Barta's bound for the XXZ model on a trivalent cage of 2 triangles and 6 pentagons

For 12 spins 1/2, H = Σ (−SᵢˣSⱼˣ − SᵢʸSⱼʸ − 0.5 SᵢᶻSⱼᶻ) over 18 bonds: the path 1–2–…–12, 1–3, 1–6, 2–8, 4–9, 5–11, 7–12, 10–12. Bound the lowest energy E with total Sᶻ = 0, and the step from E to the lowest energy with Sᶻ = 1.

Bounds are rounded outwards (lower ones down, upper ones up) unless marked “about”. Errors and the step's range come from the printed bounds.

Every exchange element is −1/2, though the graph has odd loops, so E ≥ min Hψ/ψ for any ψ > 0 on the 924 configurations with 6 spins down. If a counts antiparallel bonds, ψ = 1 has Hψ/ψ = −2.25 − 0.25a. As a is at most 14 and averages 18×2×6×6/(12×11) = 108/11, −5.75 ≤ E ≤ −4.704.

Take ψ = tᵃ with t = 1.07. Exchanging an antiparallel bond's spins adds −½t^(the change in a) to the diagonal energy. The worst configuration at each a:
a | configurations | down spins of the worst | Hψ/ψ
14 | 36 | {1,2,5,7,9,10} | 1.25 − ½(5 + 6t⁻² + 3t⁻⁴) ≥ −5.015
12 | 242 | {2,3,4,5,7,10} | 0.75 − ½(2t² + 4 + 6t⁻²) ≥ −5.016
10 | 312 | {1,2,5,6,9,10} | 0.25 − ½(t⁴ + 2t² + 7) ≥ −5.051
8 | 276 | {1,4,5,6,9,10} | −0.25 − ½(2t⁴ + 4t² + 2) ≥ −4.851
6 | 52 | {4…9} | −0.75 − ½(6t⁴) ≥ −4.683
4 | 6 | {1…6} | −1.25 − ½(4t⁴) ≥ −3.872
So E ≥ −5.051. Raising t worsens the row a = 10, and lowering it a = 12. Numerically, those values of a hold 35% and 38% of the true state's weight.

For comparison, a star of d bonds with Sᶻ = m has its lowest level at −Δ/4 − ½√((d+1)²/4 + (Δ² − 1)m²) if |m| ≤ (d − 1)/2, where Δ = −0.5 is the zz coupling. Its polarized states, at Δd/4, lie higher. H is half the sum of the stars of 3 bonds around every site, with the minima 0.125 − 4/4, so E ≥ ½(−12×0.875) = −5.25.

The eigenvector certifies −4.82228 ≤ E ≤ −4.82227. Barta's and Rayleigh's bounds, each optimized, with parameters counted after symmetry and errors relative to that upper end:
  tᵃ (1 parameter): −5.039 (4.5%) and −4.804 (0.38%)
  a factor per bond (3 parameters): −5.011 (3.9%) and −4.811 (0.23%)
  + pairs at distance 2 (6 parameters): −4.908 (1.8%) and −4.82131 (0.020%)
  + all pairs (8 parameters): −4.849 (0.55%) and −4.82205 (0.0046%)
Rayleigh's best t is about 1.106, and at its unrounded value Barta's bound is about −5.2.

With 5 spins down, such functions give [−4.776, −4.74685]. So by them alone the step lies between −4.776 + 4.82205 = 0.04605 and −4.74685 + 4.849 = 0.10215. That sector's eigenvector certifies [−4.74714, −4.74713], and the two eigenvectors narrow the difference to [0.07513, 0.07515].